4-state Potts model on the square bilayer, with J₁, J₁′, J₂ and J₂′

The infinite square bilayer consists of the integer points (x, y, z) with z = 0 or 1, with metric R² = x² + y² + z². Each site has one of 4 colours s, and H = Σ J δ(sᵢ, sⱼ), counting each pair once, with couplings labelled by symmetry class.

class | R² | example | pairs per site
1 | 1 | (0,0,0) to (1,0,0), Δz = 0 | 2
1′ | 1 | (0,0,0) to (0,0,1), Δz = ±1 | 1/2
2 | 2 | (0,0,0) to (1,0,1), Δz = ±1 | 2
2′ | 2 | (0,0,0) to (1,1,0), Δz = 0 | 2

Bound the ground-state energy per site, E₀, for (J₁, J₁′, J₂, J₂′) = (−8, −8, 3, 5), (−8, 8, −1, 7) and (−20, 15, −11, 8).

With spatial averages P = ⟨δ(sᵢ, sⱼ)⟩, the energy per site is E = 2J₁P₁ + (1/2)J₁′P₁′ + 2J₂P₂ + 2J₂′P₂′. An inequality that holds in every state of a small cluster can be averaged over all the cluster's symmetry images. That makes it a linear constraint on these moments in any configuration, periodic or not. Below, a, b, c, … are the values on a cluster's sites, in order, and brackets give the classes of their pairs. Each step adds a constraint that the last optimum violates, and minimizes E again. The steps were picked from a wider search, with the final certificate known.

For (−8, −8, 3, 5), E = −16P₁ − 4P₁′ + 6P₂ + 10P₂′. Term by term, E ≥ −20 at the moments (P₁, P₁′, P₂, P₂′) = (1, 1, 0, 0).
On the right triangle a (0,0,0), b (1,0,0), c (0,1,0) [ab, ac in class 1; bc in 2′], weights −1, 1, 1 give ⟨Σ N²⟩ = 3 − 4P₁ + 2P₂′ ≥ 1, or L₁ = 1 − 2P₁ + P₂′ ≥ 0. Here N is the total weight of the sites of one colour, and 4 integers with a given sum have the least Σ N² when as equal as possible. It was −1 at the last optimum; now linear programming gives E ≥ −12 at (1/2, 1, 0, 0).
On the right triangle a (0,0,0), b (1,0,0), c (0,0,1) [ab in 1; ac in 1′; bc in 2], weights −1, 1, 1 give ⟨Σ N²⟩ = 3 − 2P₁ − 2P₁′ + 2P₂ ≥ 1, or L₂ = 1 − P₁ − P₁′ + P₂ ≥ 0. It was −1/2; now E ≥ −10 at (1/2, 1/2, 0, 0).
On the tetrahedron a (0,0,0), b (1,0,0), c (0,1,0), d (0,0,1) [ab, ac in 1; ad in 1′; bd, cd in 2; bc in 2′], weights −1, 1, 1, 1 give ⟨Σ N²⟩ = 4 − 4P₁ − 2P₁′ + 4P₂ + 2P₂′ ≥ 1+1, or L₃ = 1 − 2P₁ − P₁′ + 2P₂ + P₂′ ≥ 0. It was −1/2; now E ≥ −9 at (1/2, 1, 1/2, 0).
The certificate is E + 9 = 5L₁ + 2L₂ + 2L₃ + 3P₂′, in which no term is negative. From above, a search of periodic cells suggests colour 1 where y ≡ 0 mod 2; otherwise colour 2 (4-site cell). Per cell 4 of 8, 2 of 2, 4 of 8 and 0 of 8 pairs are alike, which matches the optimum, so E₀ = −9.
Relative to the ordering energy (a uniformly random configuration’s energy minus this one’s), −1 + 9 = 8, the gap went 138%, 38%, 13%, 0, and dropping one constraint reopens it to 63% (L₁) or 13% (L₃). Dropping just L₂ costs nothing. The simpler choice of colour 1 where z ≡ 1 mod 2; otherwise colour 2 (2-site cell) has moments (1, 0, 0, 1), so the certificate's nonzero term is P₂′ = 1, and it lies 3·1 = 3 above the lower bound.

For (−8, 8, −1, 7), E = −16P₁ + 4P₁′ − 2P₂ + 14P₂′. With L₁ to L₃, E ≥ −10 at (1/2, 0, 1, 0).
On the sites of L₂, weights 1, −1, 1 give ⟨Σ N²⟩ = 3 − 2P₁ + 2P₁′ − 2P₂ ≥ 1, or L₄ = 1 − P₁ + P₁′ − P₂ ≥ 0. It was −1/2; now E ≥ −9 at (1/2, 0, 1/2, 0).
The certificate is E + 9 = 7L₁ + 2L₄ + 2P₁′ + 7P₂′. Take colour 1 where y + z ≡ 0 mod 2; otherwise colour 2 (4-site cell). Per cell 4 of 8, 0 of 2, 4 of 8 and 0 of 8 pairs are alike, which matches the optimum, so E₀ = −9.
Relative to the ordering energy, 9, the gap went 11%, 0, and dropping one constraint reopens it to 56% (L₁) or 11% (L₄). For general couplings the multipliers are J₂ − J₁ on L₁, −2J₂ on L₄, (J₁′ + 4J₂)/2 on P₁′ and J₁ − J₂ + 2J₂′ on P₂′. Varying J₂′ alone, the proof holds for J₂′ ≥ 7/2. Below 7/2 the structure is beaten by colour 1 where z ≡ 1 mod 2; otherwise colour 2 (2-site cell), with moments (1, 0, 0, 1).

For (−20, 15, −11, 8), E = −40P₁ + (15/2)P₁′ − 22P₂ + 16P₂′. With L₁ to L₄, E ≥ −77/2 at (1, 1, 1, 1).
The certificate is E + 77/2 = 16L₁ + (15/2)L₄ + (1/2)(1 − P₁) + (29/2)(1 − P₂). Take colour 1 everywhere. Per cell 4 of 4, 1 of 1, 4 of 4 and 4 of 4 pairs are alike, which matches the optimum, so E₀ = −77/2.
Relative to the ordering energy, −77/8 + 77/2 = 231/8, dropping one constraint reopens the gap to 55% (L₁) or 26% (L₄). As P₂′ = 1 + L₁ − 2(1 − P₁), and P₂′ ≤ 1 always, any configuration within ε of E₀ has 1 − 4ε ≤ P₂′ ≤ 1.

The searches whose results were kept took under 0.01 s, with candidate clusters and inequalities already listed.